20 spin-polarized fermions on Haldane's sphere at 2l = 25 with Gaussian repulsion in the n = 1 level

N = 20 spin-polarized fermions share the 26 orbitals of one Landau level on a sphere, a finite shell with l = 25/2. That is the value 2l = (5/4) N of the conjugate Laughlin ν = 4/5 state. With n_m the number of pairs of angular momentum 2l − m (m odd), and Haldane's pseudopotentials V_m as coefficients,
H = 0.648 n₁ + 0.511 n₃ + 0.406 n₅ + 0.326 n₇ + 0.265 n₉ + 0.218 n₁₁ + 0.183 n₁₃ + 0.156 n₁₅ + 0.136 n₁₇ + 0.122 n₁₉ + 0.113 n₂₁ + 0.107 n₂₃ + 0.104 n₂₅.
These are the rounded values for exp(−r²/18) in the n = 1 Landau level, with r the chord in magnetic lengths ℓ and radius √(23/2). There is no neutralizing background. Bound the ground-state energy E.

Bounds are rounded outwards (lower ones down, upper ones up), and the certificate's constant down. Gaps come from the printed numbers.

The 13 numbers n_m ≥ 0 sum to 190. Spread evenly over the pair states they give 65.4342, the mean energy of all 230,230 states. The occupations 01111111111000011111111110 of the L_z orbitals give E ≤ 64.7158. An unrestricted determinant (0.3 s) gives E ≤ 64.5741. The best vector in 5,444 occupation states (2 s) gives E ≤ 64.4744. Gaps to the best upper bound are given as shares of the 0.9598 gained below that mean.

Minimizing ⟨H⟩ over mean n_m, under conditions that every state obeys, bounds E from below. The rank-k density multipole has the square G_k = 20 + 2 Σ R_k(m) n_m ≥ 0, where the 6j symbol in R_k(m) = 26(−1)^m{25/2 25/2 25−m; 25/2 25/2 k} makes it a polynomial in x = (25 − m)(26 − m)/337.5 − 1: R₁ = x, R₂ = (675 x² + 2 x − 225)/448. The six holes form h_m = n_m − (7/13) w_m ≥ 0 pairs in a channel of w_m states, so n₁ ≥ 343/13, n₃ ≥ 315/13, n₅ ≥ 287/13 and so on.
With G₁ alone, the minimum 58.2538 has n₇ = 907/7 and n₉ = 423/7, where R₁ ≈ 0.013, −0.194 and G₁ = 0. Dually, with rounded multipliers, every V_m ≥ 0.3220 + 0.2941 R₁, and Σ R_k n_m ≥ −10, so E ≥ 190·0.3220 − 10·0.2941 ≥ 58.2390.
With G₁ and G₂ alone, the minimum 63.7501 has n₃ ≈ 7.14, n₅ ≈ 136.05 and n₂₅ = 515/11, where R₂ ≈ −0.124, −0.411, 1.000 and G₁ = G₂ = 0. Dually, again with rounded multipliers, every V_m ≥ 0.3567 + 0.3277 R₁ + 0.0750 R₂, so E ≥ 190·0.3567 − 10·0.4027 ≥ 63.7460.
With G₁, …, G₃ alone, the minimum 64.4035 has n₁ ≈ 4.69, n₃ ≈ 82.51, n₁₁ ≈ 63.62 and n₁₇ ≈ 39.17, where R₃ ≈ 0.025, −0.442, 0.433, −0.031 and G₁ = G₂ = G₃ = 0.
With G₁, …, G₄ alone, the minimum 64.4062 has n₁ ≈ 29.55, n₅ ≈ 74.69, n₁₁ ≈ 40.47, n₁₇ ≈ 43.76 and n₂₅ ≈ 1.53, where R₄ ≈ −0.277, 0.152, −0.060, −0.280, 1.000 and G₁ = G₂ = G₃ = G₄ = 0.
Each row gives the bound, and the multipole that its minimum violates most, both from unrounded n_m.
conditions | E ≥ | gap | worst multipole | time
G_k, k ≤ 1 | 58.2538 | 648% | G₂ = −164 | <1 ms
G_k, k ≤ 2 | 63.7501 | 75% | G₃ = −172 | <1 ms
G_k, k ≤ 3 | 64.4035 | 7.4% | G₁₁ = −75 | <1 ms
G_k, k ≤ 4 | 64.4062 | 7.1% | G₈ = −46 | 1 ms
G_k, k ≤ 5 | 64.4062 | 7.1% | G₈ = −46 | 1 ms
G_k, k ≤ 6 | 64.4071 | 7.0% | G₈ = −44 | 2 ms
G_k, k ≤ 8 | 64.4146 | 6.2% | G₁₁ = −36 | 1 ms
G_k, k ≤ 10 | 64.4183 | 5.8% | G₁₅ = −27 | 2 ms
G_k, k ≤ 12 | 64.4228 | 5.4% | G₁₅ = −27 | 3 ms
G_k, k ≤ 16 | 64.4302 | 4.6% | G₂₃ = −2.6 | 3 ms
G_k, k ≤ 20 | 64.4302 | 4.6% | G₂₃ = −2.6 | 5 ms
G_k, k ≤ 25 | 64.4323 | 4.4% | all ≥ 0 | 7 ms
all G_k, holes | 64.4464 | 2.9% | all ≥ 0 | 9 ms
Onsager's choice, subtracting the potential's own multipole expansion, gives 64.3524 (gap 13%).

A rounded certificate for the full linear program subtracts
0.158418 G₁ + 0.033139 G₂ + 0.00069 G₁₁ + 0.000327 G₁₆ + 0.000175 G₁₇ + 0.018653 h₁ + 0.005904 h₃ + 0.001411 h₁₁ + 0.00248 h₁₃ + 0.001581 h₁₅ + 0.001672 h₁₇ + 0.000993 h₁₉
from H, leaving the constant −3.1242177 and pair energies ≥ 0.3556337. So E ≥ 190·0.3556337 − 3.1242177 ≥ 64.4461. The best trial state's excess of 0.0283 over that sits, by unrounded values, in G₂ (54%), G₁₁ (16%), h₁₁ (6%), h₁₃ (5%), G₁₆ (4%) and h₁₇ (3%), with the other 12% in smaller terms. The unrounded certificate, which isn't printed, proves the stronger 64.4464.

For cubic O, O†O + OO† has no three-body part, so it constrains the n_m too. Its positivity for O = a†a†a† (T1: 33 blocks up to 4×4, 30 ms) leaves the bound as it is. Adding O = a†a†a (T2: 37 blocks up to 13×13, 0.1 s) gives 64.4647 (gap 1.0%). In all, 64.4647 ≤ E ≤ 64.4744, with the lower bound from the run with T2, whose own certificate isn't printed.

The mean n_m for m ≤ 19 at each optimum, and the structure factor from all the unrounded n_m (uncertified):
m | x | spread evenly | linear program | + T1, T2 | best trial
1 | 0.78 | 28.65 | 26.38 | 26.38 | 26.39
3 | 0.50 | 26.31 | 24.23 | 24.23 | 24.39
5 | 0.24 | 23.97 | 22.27 | 25.83 | 25.74
7 | 0.01 | 21.63 | 30.78 | 23.87 | 23.77
9 | −0.19 | 19.29 | 18.65 | 20.16 | 20.09
11 | −0.38 | 16.95 | 15.62 | 16.89 | 16.78
13 | −0.54 | 14.62 | 13.46 | 13.92 | 14.07
15 | −0.67 | 12.28 | 11.31 | 11.74 | 11.78
17 | −0.79 | 9.94 | 9.15 | 9.64 | 9.73
19 | −0.88 | 7.60 | 7.00 | 7.87 | 7.74
G_k/20 for k = 1, …, 12, linear program: 0, 0, 0.01, 1.00, 0.10, 0.16, 0.03, 0.75, 0.31, 0.20, 0, 0.44.
+ T1, T2: 0.00, 0.01, 0.17, 0.61, 0.32, 0.22, 0.23, 0.29, 0.33, 0.35, 0.33, 0.31.
Best trial: 0.00, 0.02, 0.17, 0.59, 0.32, 0.23, 0.23, 0.30, 0.33, 0.34, 0.32, 0.30.

Adding ⟨H⟩ ≤ 64.4745 (just above the upper bound) and extremizing each quantity proves that every ground state has 26.38 ≤ ⟨n₁⟩ ≤ 26.81, 24.23 ≤ ⟨n₃⟩ ≤ 25.61, 6.36 ≤ ⟨G₄⟩ ≤ 15.46 and G₁ ≤ 0.0615. As L(L + 1) = 168.75 G₁, its angular momentum is L ≤ 2, out of a possible 60.